Counting the bound states of a sech-type well on the line

(a) A particle on the line has H = −d²/dx² + V with V = −4 sech²x + sech⁴x (ħ²/2m = 1). How many levels E₀ < E₁ < … lie below the continuum among even states? Also enclose the highest of them.
(b) As in (a), with V = −4 sech²x + 4 sech⁴x.
(c) As in (a), with V = −4 sech²x + 6 sech⁴x.

Bounds are rounded outwards (lower ones down, upper ones up). Gaps and percentages come from the rounded numbers as printed.

(a) All levels below are those among even states. Put y = sech²x ∈ (0, 1], so that y′ = −2y tanh x, tanh²x = 1 − y and V = y² − 4y. The continuum starts at 0, which is also the min–max value of any level that doesn't exist.

The Pöschl–Teller potential V₀ = −6y has levels eₙ = −(2 − 2n)² for n < 1, and a continuum from 0. Since
  V − V₀ = 2y + y² ≥ 0
min–max gives E₁ ≥ 0. So there is at most one level among even states.

The state ψ = (sech x)^a has ⟨yⁿ⁺¹⟩/⟨yⁿ⟩ = 2(a + n)/(2a + 2n + 1), and kinetic energy a²/(2a + 1). So ⟨H⟩ = a²/(2a + 1) − 8a/(2a + 1) + 4a(a + 1)/((2a + 1)(2a + 3)), which has a minimum near a = 1.27, and a = 4/3 gives E₀ ≤ 16/33 − 32/11 + 112/187 = −1024/561 < −1.8253. That is below 0, so the count among even states is exactly one.

For real W(x), integrating ‖ψ′ + Wψ‖² by parts gives H = A†A + U, with A = d/dx + W and U = V + W′ − W². As A†A ≥ 0, E₀ ≥ inf U, and a number lies under U if the difference can be written with no negative term. With W = a tanh x, U = −a² + (a² + a − 4)y + y², and inf U is largest near a = 1.19. For W = (5/4) tanh x,
  W′ = 5y/4 and W² = 25/16 − 25y/16
  U = −25/16 − 19y/16 + y²
  U + 23/12 = 17/48 − 19y/16 + y² = (y − 19/32)² + 5/3072 ≥ 0
so E₀ ≥ −23/12 > −1.9167.

So −1.9167 ≤ E₀ ≤ −1.8253, a gap of 5.0% of its binding energy. Numerically (uncertified) E₀ ≈ −1.82703. On the same scale the lower bound misses it by 4.9%, and the upper by 0.095%.

(b) Put y = sech²x ∈ (0, 1], so that y′ = −2y tanh x, tanh²x = 1 − y and V = 4y² − 4y.

The Pöschl–Teller potential V₀ = −6y has levels eₙ = −(2 − 2n)² for n < 1, and a continuum from 0. Since
  V − V₀ = 2y + 4y² ≥ 0
min–max gives E₁ ≥ 0. So there is at most one level among even states.

Take ψ = (1 − 5y/12)φ with φ = (sech x)^(2/3), so that ψ′/φ = (10y/9 − 2/3) tanh x. Averaging over the normalized φ², ⟨yⁿ⁺¹⟩/⟨yⁿ⟩ = 2(3n + 2)/(6n + 7), so ⟨y⟩ = 4/7, ⟨y²⟩ = 40/91, ⟨y³⟩ = 640/1729 and ⟨y⁴⟩ = 2816/8645. Then
  norm = ⟨1 − 5y/6 + 25y²/144⟩ = 1 − 10/21 + 125/1638 = 983/1638
  kinetic = ⟨4/9 − 52y/27 + 220y²/81 − 100y³/81⟩ = 4/9 − 208/189 + 8800/7371 − 64000/140049 = 3772/46683
  potential = ⟨−4y + 22y²/3 − 145y³/36 + 25y⁴/36⟩ = −16/7 + 880/273 − 23200/15561 + 3520/15561 = −1696/5187
and E₀ ≤ (3772/46683 − 1696/5187)/(983/1638) < −0.4102. That is below 0, so the count among even states is exactly one.

With W = (a + by) tanh x, U = −a² + (a² − 2ab + a − 2b − 4)y + (2ab − b² + 3b + 4)y² + b²y³, and inf U is largest near a = 0.667 and b = −1.00. For W = (2/3 − y) tanh x,
  W′ = 8y/3 − 3y² and W² = 4/9 − 16y/9 + 7y²/3 − y³
  U = −4/9 + 4y/9 − 4y²/3 + y³
  U + 4/9 = 4y/9 − 4y²/3 + y³ = y(y − 2/3)² ≥ 0
so E₀ ≥ −4/9 > −0.4445.

So −0.4445 ≤ E₀ ≤ −0.4102, a gap of 8.3% of its binding energy. Numerically (uncertified) E₀ ≈ −0.41179. On the same scale the lower bound misses it by 7.9%, and the upper by 0.39%.

(c) Put y = sech²x ∈ (0, 1], so that y′ = −2y tanh x, tanh²x = 1 − y and V = 6y² − 4y.

The Pöschl–Teller potential V₀ = −6y has levels eₙ = −(2 − 2n)² for n < 1, and a continuum from 0. Since
  V − V₀ = 2y + 6y² ≥ 0
min–max gives E₁ ≥ 0. So there is at most one level among even states.

Take ψ = (1 − 3y/5)φ with φ = (sech x)^(3/16), so that ψ′/φ = (21y/16 − 3/16) tanh x. Averaging over the normalized φ², ⟨yⁿ⁺¹⟩/⟨yⁿ⟩ = (16n + 3)/(16n + 11), so ⟨y⟩ = 3/11, ⟨y²⟩ = 19/99, ⟨y³⟩ = 665/4257 and ⟨y⁴⟩ = 11305/83721. Then
  norm = ⟨1 − 6y/5 + 9y²/25⟩ = 1 − 18/55 + 19/275 = 204/275
  kinetic = ⟨9/256 − 135y/256 + 567y²/256 − 441y³/256⟩ = 9/256 − 405/2816 + 1197/2816 − 32585/121088 = 179/3784
  potential = ⟨−4y + 54y²/5 − 216y³/25 + 54y⁴/25⟩ = −12/11 + 114/55 − 3192/2365 + 40698/139535 = −10632/139535
and E₀ ≤ (179/3784 − 10632/139535)/(204/275) < −0.0389. That is below 0, so the count among even states is exactly one.

With W = (a + by) tanh x, U = −a² + (a² − 2ab + a − 2b − 4)y + (2ab − b² + 3b + 6)y² + b²y³, and inf U is largest near a = 0.291 and b = −1.66. For W = (3/10 − 9y/5) tanh x,
  W′ = 39y/10 − 27y²/5 and W² = 9/100 − 117y/100 + 108y²/25 − 81y³/25
  U = −9/100 + 107y/100 − 93y²/25 + 81y³/25
  U + 9/100 = 107y/100 − 93y²/25 + 81y³/25 = (81/25)y(y − 31/54)² + y/450 ≥ 0
so E₀ ≥ −9/100 = −0.09.

So −0.0900 ≤ E₀ ≤ −0.0389, a gap of 128% of its binding energy. Numerically (uncertified) E₀ ≈ −0.03996. On the same scale the lower bound misses it by 125%, and the upper by 2.7%.